15 + 5 unequal charges on the sphere S² with the Yukawa repulsion exp(−2r)/r

20 classical particles lie on the unit sphere in ℝ³: 15 of kind A with charge q = 1 and 5 of kind B with charge q = 6. A pair at chord distance r has the energy qq′ times exp(−2r)/r. Enclose the lowest total energy E₀.

Bounds are rounded outwards (lower ones down, upper ones up). Unless stated otherwise, gaps come from the printed bounds, and shares of the gap are rounded so that they add up.

Write exp(−2r)/r as f(t), with t = x·y = 1 − r²/2. The zonal polynomials of S² are P₁ = t, P₂ = (3t² − 1)/2, P₃ = (5t³ − 3t)/2, P₄ = (35t⁴ − 30t² + 3)/8, … By the addition theorem, Σ_ij z_i z_j P_k(t_ij) ≥ 0 for any weights z.

First take z = q. Then any h = Σ c_k P_k ≤ f with c₁, c₂, … ≥ 0 gives E₀ ≥ [2025c₀ − 195h(1)]/2, as Σq = 45 and Σq² = 195. That is the Delsarte–Yudin problem for M = 135/13 ≈ 10.385 equal particles. If their low multipoles vanished, a particle's partners would have Σ t^j = M⟨t^j⟩ − 1, with the uniform average ⟨t^j⟩, that is −1, 2.4615, −1, 1.0769, −1, … The best h of degree m touches f at the nodes t of their Gauss or Radau rule, with weights w, and proves 97.5 Σ w f. The table uses the unrounded t and w.
m | t (w) | f(t) | lower bound
1 | −0.107 (9.38) | 0.03430 | 31.3
2 | −1 (2.24), 0.174 (7.14) | 0.009158, 0.05955 | 43.4
3 | −0.660 (4.23), 0.347 (5.16) | 0.01435, 0.08896 | 50.6
4 | −1 (0.67), −0.527 (4.01), 0.380 (4.7) | 0.009158, 0.01737, 0.09673 | 51.7

A single h touches f at the same t for all pairs, whatever their charges. Instead give pairs of the kinds a and b their own h_ab = c_ab + Σ G_k[a, b] P_k ≤ f. If the matrices G_k are positive semidefinite, each multipole term T_k = ½ Σ_ij q_i q_j G_k[a_i, a_j] P_k(t_ij) is nonnegative, and E is a constant plus Σ_pairs qq′(f − h_ab) + Σ T_k. A certificate of degree 4, checked in interval arithmetic, is
h_AA = 0.11241 + 0.2516 P₁ + 0.2385 P₂ + 0.1783 P₃ + 0.088 P₄
h_AB = 0.10014 + 0.1804 P₁ + 0.1406 P₂ + 0.0724 P₃ + 0.0212 P₄
h_BB = 0.08075 + 0.1294 P₁ + 0.0829 P₂ + 0.0303 P₃ + 0.0052 P₄
The G_k pass an exact positivity test, with determinants 1.3×10⁻⁵, 3.3×10⁻⁶, 0.00016, 8.2×10⁻⁶. The constant is qq′c_ab for each pair, less ½q² Σ_k G_k[a, a] for each particle:
E₀ ≥ 105 × 0.11241 + 450 × 0.10014 + 360 × 0.08075 − 7.5 × 0.7564 − 90 × 0.2478 = 57.96105.

Semidefinite programs give the best certificates. The middle columns are the dual optimum's nearest shell with at least 0.05 partners, as t (partners), and are uncertified.
degree | A around A | A around B | B around B | lower bound | seconds
1 | 0.042 (14) | −0.07 (15) | −0.192 (4) | 31.8 | 0.04
2 | 0.382 (11.7) | 0.224 (10.53) | 0.038 (3.34) | 45.0 | 0.08
4 | 0.711 (6.15) | 0.461 (6.52) | 0.163 (2.64) | 58.03 | 0.1
5 | 0.768 (4.55) | 0.482 (6.68) | 0.141 (2.6) | 59.75 | 0.2
7 | 0.796 (2.69) | 0.544 (6.9) | 0.186 (1.25) | 61.285 | 0.2
12 | 0.796 (2.42) | 0.56 (6.72) | 0.203 (0.85) | 61.549 | 0.4
20 | 0.797 (2.39) | 0.56 (6.75) | 0.2 (0.83) | 61.552 | 0.8

The best of 800 numerical descents (point group Cs) has its nearest pairs in these ranges (up to four in a row).
pairs | t (partners) | energy of all such pairs
A around A | 0.82 to 0.71 (3.07), 0.51 (0.27), 0.43 to 0.38 (0.8), 0.32 to 0.29 (1.6) | 13.1879
A around B | 0.6 to 0.54 (5.4), 0.11 to −0.09 (3.6), −0.48 to −0.7 (5.4), −0.93 to −0.94 (0.6) | 34.6323
B around B | 0.24 to 0.2 (1.6), −0.19 (0.4), −0.27 to −0.28 (1.2), −1 (0.8) | 13.9469
So 61.552 ≤ E₀ ≤ 61.768. Relative to the upper bound, the gap is 16% with a single h of degree 4, and with matrices 49% at degree 1, 27% at 2, 6.1% at 4, 3.3% at 5, 0.78% at 7, 0.35% at 12 and 0.35% at 20.

From unrounded values, the last gap comes from T₂ (23%), T₁ (18%), f − h on AA pairs (15%), f − h on AB pairs (14%) and other terms, each no larger (30% in all). In the degree-20 certificate, the top eigenvectors of G₁, G₂, …, times the charges, weight a B 3.87, 3.07, 2.09, 1.06, 0.08, −0.8, −1.4, −1.55 times as much as an A, against the charge ratio 6.